Raising a 2-RDM bound without knowing the answer: 11 electrons in 8 orbitals of the nitrate radical with its O1–N, N–O3 and N–O4 bonds stretched to 3.00 Å

The nitrate radical (NO₃, SMILES O=[N+]([O-])[O], with its heavy atoms numbered from the left), with its O1–N, N–O3 and N–O4 bonds stretched from 1.22 to 3.00 Å. It lies in the xz plane. We keep 11 electrons in 8 atom-centred combinations of ROHF/6-31G* orbitals of the doublet, and freeze the other 20. They are 1 = s(O1), 2 = s(N), 3 = px(N), 4 = py(O1), 5 = p(O1→N), 6 = p(N→O1), 7 = px(O1), 8 = py(N).

H = Σ h_pq E_pq + ½ Σ (pq|rs)(E_pq E_rs − δ_qr E_ps), where E_pq = a_p†a_q + b_p†b_q, and a and b annihilate up and down electrons. Our bounds are for this finite model, defined by these rounded integrals, with h_pq = h_qp, (pq|rs) = (qp|rs) = (rs|pq) and all others zero. All energies are in millihartree.
h11 = −5685, h22 = −4505, h33 = −4012, h44 = −5033, h55 = −4976, h66 = −4058, h77 = −5091, h88 = −4054, h12 = 5, h15 = −124, h16 = 9, h25 = 12, h26 = −166, h37 = 7, h48 = 8, h56 = 102
(11|11) = 794, (11|22) = 173, (11|33) = 172, (11|44) = 767, (11|55) = 742, (11|66) = 185, (11|77) = 779, (11|88) = 172, (22|22) = 696, (22|33) = 673, (22|44) = 172, (22|55) = 185, (22|66) = 664, (22|77) = 172, (22|88) = 685, (33|33) = 701, (33|44) = 171, (33|55) = 183, (33|66) = 624, (33|77) = 172, (33|88) = 642, (44|44) = 799, (44|55) = 697, (44|66) = 184, (44|77) = 731, (44|88) = 172, (55|55) = 751, (55|66) = 199, (55|77) = 708, (55|88) = 184, (66|66) = 687, (66|77) = 184, (66|88) = 635, (77|77) = 826, (77|88) = 172, (88|88) = 729
(14|14) = 157, (15|15) = 149, (17|17) = 159, (23|23) = 139, (26|26) = 134, (28|28) = 140, (36|36) = 35, (38|38) = 36, (45|45) = 38, (47|47) = 41, (56|56) = 3, (57|57) = 39, (68|68) = 36
(11|15) = −12, (11|16) = −1, (11|25) = −5, (11|26) = 24, (11|37) = −2, (11|48) = −2, (11|56) = −15, (22|12) = −1, (22|15) = 21, (22|16) = −4, (22|26) = −11, (22|48) = −1, (22|56) = −15, (33|12) = −2, (33|15) = 20, (33|16) = −3, (33|26) = 2, (33|56) = −14, (44|12) = −1, (44|16) = −2, (44|25) = −4, (44|26) = 23, (44|37) = −2, (44|48) = −2, (44|56) = −13, (55|15) = 11, (55|16) = −1, (55|25) = −5, (55|26) = 27, (55|37) = −2, (55|48) = −2, (55|56) = −13, (66|12) = −1, (66|15) = 24, (66|16) = −4, (66|26) = 13, (66|56) = −15, (77|12) = −1, (77|16) = −2, (77|25) = −5, (77|26) = 23, (77|37) = −2, (77|48) = −2, (77|56) = −14, (88|12) = −2, (88|15) = 20, (88|16) = −4, (88|26) = 2, (88|48) = −1, (88|56) = −15
(12|15) = −2, (12|26) = −1, (13|17) = −1, (13|23) = −1, (14|18) = −1, (14|28) = 3, (14|45) = 4, (14|46) = −1, (14|68) = 1, (15|16) = −5, (15|25) = 1, (15|26) = 6, (15|56) = 3, (17|23) = 3, (17|36) = 1, (17|57) = 4, (17|67) = −1, (18|28) = −1, (23|35) = −1, (23|36) = 4, (23|57) = 1, (25|26) = −4, (26|56) = 2, (28|45) = 1, (28|58) = −1, (28|68) = 4, (35|36) = −1, (36|57) = 1, (45|46) = −1, (45|68) = 1, (57|67) = −1, (58|68) = −1

We want a good lower bound on the energy E of the lowest doublet, and will compare with a trial state only at the end. The variational 2-RDM (two-electron reduced density matrix) lower bound, or bootstrap, is a semidefinite program. Its unknowns are the one- and two-body moments (expectation values), and it minimizes ⟨H⟩ under conditions that the true state meets. The moments that it finds, the minimizer, need not be those of any state. They can be taken real, and averaged over spin rotations and the changes of orbitals' signs that leave H unchanged. For an open shell, averaging over rotations makes the program smaller but the bound weaker. We start with the sum rules ⟨N⟩ = 11, ⟨E_pq N⟩ = 11⟨E_pq⟩ and ⟨S²⟩ = ¾, and with ⟨O†O⟩ ≥ 0 for every O that removes two electrons (the P condition), adds two (Q) or moves one (G). At each step we try further conditions, going on to larger ones, up to a limit, if none gains much. We shortlist them by their results, and from that list keep the cheapest that gains at least three quarters as much as the best.

For orbital 1, say, α1 = a1†a1, β1 = b1†b1, α1′ = 1 − α1, n1 = E11, m1 = 2 − n1, q1 = n1 − 1, S1 is its spin, and z1 and s1 project on zero and single occupation. Numbers are computed in floating point unless they are called proved. Proved bounds are rounded outwards. Unproved energies and gains can be off by 1 in their last digit, as we round them so that they add up. Working uses the printed numbers, an expectation value given without working uses the unrounded moments, and a 0 may be a small number rounded.

Step 1. P, Q and G give −30695.169. We show a few of the moments, rounded, in units of 10⁻⁴.
moment | meaning | minimizer
m4 | holes in py(O1) | 416
q5 | excess electrons in p(O1→N) | 320
q7 | excess electrons in px(O1) | 239
m4q7 | holes in py(O1) times excess electrons in px(O1) | 227
m4q5 | holes in py(O1) times excess electrons in p(O1→N) | 200
q5q6 | excess electrons in p(O1→N) times excess electrons in p(N→O1) | −144
S5·S6 | spin correlation of p(O1→N) and p(N→O1) | −4650
S6·S7 | spin correlation of p(N→O1) and px(O1) | −4467
S5·S8 | spin correlation of p(O1→N) and py(N) | −4421
E73E65 | electrons from px(N) to px(O1) and from p(O1→N) to p(N→O1) | 3440
E65 | an electron from p(O1→N) to p(N→O1) | 1704
E84E56 | electrons from py(O1) to py(N) and from p(N→O1) to p(O1→N) | 764

Erdahl's T1 condition is ⟨O†O + OO†⟩ ≥ 0 for any sum O of products of three annihilators. The three-body terms cancel. T2 is like T1, but for products of a creator followed by two annihilators. The negative eigenvalues of the whole T1 matrix, over spin orbitals, add up to −4559 in those units, with most weight on products of the orbitals 335 (9%), 667 (9%), 678 (7%) and 677 (7%). Those of T2 add up to −27058, led by 5†56 (4%), 5†67 (4%), 6†35 (3%) and 6†58 (3%).

To find the numbered tests, we scan thousands of simple inequalities at the minimizer, and pick a few that it breaks, favouring short ones with a large estimated gain.

(1) This tests the amplitude for moving an electron from p(O1→N) to p(N→O1) with the T1 operators u = a5a8b8 and v = a6a8b8, writing (u,v) for ⟨u†v + vu†⟩.
(u,u) = ⟨α5α8β8 + α5′α8′β8′⟩ = ⟨½ − ½ s8 + ½ q5q8⟩ = 5000 − ½(9984) + ½(22) = 19
(v,v) = ⟨α6α8β8 + α6′α8′β8′⟩ = ⟨½ − ½ s8 + ½ q6q8⟩ = 5000 − ½(9984) + ½(−10) = 3
(u,v) = ⟨−a6†a5 + a6†a5α8 + a6†a5β8⟩ = ⟨½ E65q8⟩ = ½(248) = 124
For O = u − v, (O,O) = 19 + 3 − 2(124) = −226, which is impossible.

(2) The spin of px(N) can couple to s(N) only while that holds one electron, and S2·S3 is −¾ in a singlet and ¼ in a triplet. So S2·S3 ≤ ¼ s2.
⟨¼ s2 − S2·S3⟩ = ¼(14) − 6 = −2.5, which is impossible.

T2′ extends T2 by letting each of its two squares add its own single annihilators, on any of the same orbitals, to O. Braces limit O to some orbitals. Three sets in braces give the orbitals for each of O's three factors. We can ask that a few orbitals have a positive reduced density matrix, with only the electron numbers and spins that the other orbitals can complete. Its higher moments are new unknowns, shared with any other condition on those orbitals.
A condition's cost is its number of Lagrange multipliers: one for an equation or inequality, and r(r + 1)/2 for each spin block with r rows, which makes 6304 for P, Q and G. Its least eigenvalue is that of its matrix at the current minimizer, in the moments' units, with a row for each distinct product of operators. Its gain is the rise in the bound when we add it and solve again. A density matrix has a row for each allowed state. Higher moments are chosen to make the least eigenvalue as large as possible, even where kept conditions share them.
To search for good orbitals for a type of condition, we estimate the gains of many choices, solve with up to three of the most promising, and list the best. Other candidates may just take the orbitals of a numbered test. In all we solve with 12 conditions, and list 8.
condition | cost | least eigenvalue | gain
(1) with any coefficients | 3 | −113 | 0.042
(2) for every choice of orbitals | 56 | – | 0.079
T2′ on {5,6} | 81 | −26 | 0.008
T1 on {5,6}{6,7}{3,5,6} | 101 | −396 | 0.233
density matrix of {5,6,7} | 104 | −27 | 0.217
T2′ on {3,7}†{6}{5,6} | 108 | −293 | 0.171
(1) for every choice of orbitals | 168 | – | 0.065
density matrices of {2,5,6}, {5,6,7} and {5,6,8} | 312 | −27 | 0.359
We keep the density matrices of {2,5,6}, {5,6,7} and {5,6,8}, and the bound rises to −30694.810.

Step 2. From here on we mostly pick moments that have changed a lot, or that a test below depends on.
moment | meaning | last minimizer | minimizer
S3·S7 | spin correlation of px(N) and px(O1) | −3616 | −4354
S4·S6 | spin correlation of py(O1) and p(N→O1) | −36 | −183
E51² | a pair from s(O1) to p(O1→N) | −5 | −10
E53² | a pair from px(N) to p(O1→N) | −2 | −10
E65q3 | an electron from p(O1→N) to p(N→O1), times excess electrons in px(N) | −25 | 236

The negative eigenvalues of T1 add up to −3066, led by 335 (11%), 667 (9%), 336 (7%) and 355 (7%). Those of T2 add up to −16783, led by 6†58 (4%), 5†68 (4%), 5†66 (3%) and 7†38 (3%).

(3) An orbital that is empty or doubly occupied acts as a spin ½ (Anderson's pseudospin), which adding a pair flips. W = ¼[(n3 − 1)(n5 − 1) − (E35² + E53²)] is a product of the pseudospins of px(N) and p(O1→N). It is ¼ or −¾ if neither is singly occupied, and otherwise 0. So W ≤ ¼(1 − s3).
⟨¼(1 − s3) − W⟩ = ⟨¼ − ¼ s3 − ¼ q3q5 + ½ E53²⟩ = 2500 − ¼(9974) − ¼(29) + ½(−10) = −5.75, which is impossible.

(4) This tests the amplitude for moving an electron from p(O1→N) to p(N→O1) with the T1 operators u = a3b3a5 and v = a3b3a6.
(u,u) = ⟨α3β3α5 + α3′β3′α5′⟩ = ⟨½ − ½ s3 + ½ q3q5⟩ = 5000 − ½(9974) + ½(29) = 27.5
(v,v) = ⟨α3β3α6 + α3′β3′α6′⟩ = ⟨½ − ½ s3 + ½ q3q6⟩ = 5000 − ½(9974) + ½(−22) = 2
(u,v) = ⟨−a6†a5 + a6†a5α3 + a6†a5β3⟩ = ⟨½ E65q3⟩ = ½(236) = 118
For O = u − v, (O,O) = 27.5 + 2 − 2(118) = −206.5, which is impossible.

We solve with 13 conditions, and list 8.
condition | cost | least eigenvalue | gain
(3) for every choice of orbitals | 56 | – | 0.011
T1 on {5,6}{6,7}{3,5,6} | 101 | −191 | 0.080
density matrix of {3,5,6} | 104 | −12 | 0.156
T1 on {3}{5,6}{3,4,7,8} | 126 | −226 | 0.314
(4) for every choice of orbitals | 168 | – | 0.105
T1 on {2,3,5,6} | 220 | −119 | 0.139
T2′ on {3,5,6} | 606 | −162 | 0.132
T2′ on {4,5,6,7,8}†{3}{3,5,6} | 758 | −231 | 0.284
We keep T1 on {3}{5,6}{3,4,7,8}, and the bound rises to −30694.496.

Step 3.
moment | meaning | last minimizer | minimizer
m4 | holes in py(O1) | 542 | 165
s3 | px(N) singly occupied | 9974 | 9986
S3·S5 | spin correlation of px(N) and p(O1→N) | −4144 | −4412
S7·S8 | spin correlation of px(O1) and py(N) | −3384 | −2658
E51² | a pair from s(O1) to p(O1→N) | −10 | −13

The negative eigenvalues of T1 add up to −1599, led by 378 (21%), 678 (13%), 578 (10%) and 337 (7%). Those of T2 add up to −9055, led by 5†58 (4%), 5†57 (4%), 3†38 (4%) and 3†78 (4%).

(5) The spin of p(O1→N) can't pair fully with px(N), p(N→O1) and py(N) at once. They have spin j ≤ 3/2, and its product with a spin ½ is at least −(j + 1)/2. So S5·(S3 + S6 + S8) ≥ −(5/4) s5.
⟨(5/4) s5 + S3·S5 + S5·S6 + S5·S8⟩ = (5/4)(9872) + (−4412) + (−4359) + (−4346) = −777, which is impossible.

(6) X = m2 − q3 − q8, or 4 less the electrons in s(N), px(N) and py(N), takes integer values, so X² ≥ X.
⟨X⟩ = ⟨m2 − q3 − q8⟩ = 24 − (−11) − (−7) = 42
⟨X²⟩ = ⟨2 + m2 + 2 z2 − s3 − s8 − 2 m2q3 − 2 m2q8 + 2 q3q8⟩ = 20000 + 24 + 2(5) − 9986 − 9989 − 2(6) − 2(3) + 2(−5) = 31
⟨½X(X − 1)⟩ = ½(31) − ½(42) = −5.5, which is impossible.

Doublet or quartet limits O to that spin.
We solve with 23 conditions, and list 12. From a long list like this one we also drop some at random, but never the best of all.
condition | cost | least eigenvalue | gain
(5) alone | 1 | – | 0.004
(6) alone | 1 | – | 0.009
(6) for every choice of orbitals | 56 | – | 0.010
density matrices of {1,2,5}, {1,2,6}, {1,2,8} and {2,6,8} | 416 | −0.20 | 0.103
T2′ on {1,2,5} | 606 | −1.1 | 0.020
T2′ on {1,2}†{5,7}{3,5,6} | 650 | −2.4 | 0.067
density matrix of {1,2,5,6} | 847 | −0.12 | 0.106
T1 on {2,3,5,6,8} | 875 | −6.4 | 0.029
T1 on {2,4,8}{3,7,8}{2,3,5,6,7} | 2562 | −172 | 0.073
T1 on {1,2,4,5,6,8} | 2695 | −18 | 0.056
T2′ on {1,2,5,6} | 2928 | −4.8 | 0.063
quartet T2 on {1,2,3,4,5}†{1,3,4,5,6,8}{2,3,4,5,6,8} | 5565 | −1.4 | 0.035
We keep the density matrices of {1,2,5}, {1,2,6}, {1,2,8} and {2,6,8}, and the bound rises to −30694.393.

Step 4.
moment | meaning | last minimizer | minimizer
q7 | excess electrons in px(O1) | 170 | 136
s5 | p(O1→N) singly occupied | 9872 | 9877
s6 | p(N→O1) singly occupied | 9889 | 9893
S7·S8 | spin correlation of px(O1) and py(N) | −2658 | −2550
E54² | a pair from py(O1) to p(O1→N) | −17 | −24

The negative eigenvalues of T1 add up to −1296, led by 378 (25%), 678 (18%), 578 (15%) and 337 (3%). Those of T2 add up to −8376, led by 5†58 (6%), 5†57 (5%), 3†38 (5%) and 5†55 (4%).

(7) X = q5 + q6 − q3 takes integer values, so X² ≥ X.
⟨X⟩ = ⟨q5 + q6 − q3⟩ = 63 + (−14) − (−10) = 59
⟨X²⟩ = ⟨3 − s3 − s5 − s6 − 2 q3q5 − 2 q3q6 + 2 q5q6⟩ = 30000 − 9987 − 9877 − 9893 − 2(13) − 2(0) + 2(−87) = 43
⟨½X(X − 1)⟩ = ½(43) − ½(59) = −8, which is impossible.

We solve with 7 conditions, and list 5.
condition | cost | least eigenvalue | gain
density matrix of {3,5,6} | 104 | −1.4 | 0.017
T2′ on {3,7,8} | 606 | −286 | 0.008
density matrix of {1,2,5,6} | 847 | −0.06 | 0.040
T1 on {2,5,6}{1,2,5,6}{1,3,4,5,6,8} | 2398 | −17 | 0.049
T1 on {1,2,3,5,6,7,8} | 6958 | −177 | 0.070
We keep T1 on {1,2,3,5,6,7,8}, and the bound rises to −30694.323.

We stop here, as the conditions' gains have become small next to their total so far.

How much is still missing? The bound has risen by 0.846, while the sum of T2's negative eigenvalues, in units of 10⁻³, has gone from −2706 to −136. But that sum can't see what T2 itself misses, so a small one doesn't mean a small gap. To know, we need an upper bound.
A configuration lists the number of electrons in each orbital. The upper bound comes from a trial state, here the lowest doublet eigenvector, at −30694.010. Its main configurations, with their weights rounded down, are 22121111 98.9%, 22122011 0.47%, 22120211 0.26%, 21121211 0.12%, 12122111 0.11%. So the gap was 1.159 and is now 0.313, with 73% of it closed.

These four additions cost 7812. Leaving out each addition in turn would lose 0.031, 0.051, 0.089 and 0.070. For comparison, P, Q and G would leave 0.382 with all of T1 at a cost of 15792, or 0.045 with all of T2′ at a cost of 164856.

For the member of the multiplet with Sz = S, which S₊ annihilates, instead of the average over rotations, P, Q and G alone would cost 18200 and leave an energy gap of 0.792.

For the conditions that we kept, the Lagrange multipliers write H as a constant plus terms with nonnegative expectation values (a sum-of-squares certificate, too long to print). Rounding them and the trial state, checking in exact arithmetic and rounding the result outwards proves −30694.324 ≤ E ≤ −30694.010.
Evaluating the certificate in the trial state shows where the remaining gap is, rounded so as to add up: 0.004 in P, 0.112 in Q, 0.105 in G, 0.006 in the density matrices of {2,5,6}, {5,6,7} and {5,6,8}, 0.024 in T1 on {3}{5,6}{3,4,7,8}, 0.021 in the density matrices of {1,2,5}, {1,2,6}, {1,2,8} and {2,6,8} and 0.041 in T1 on {1,2,3,5,6,7,8}.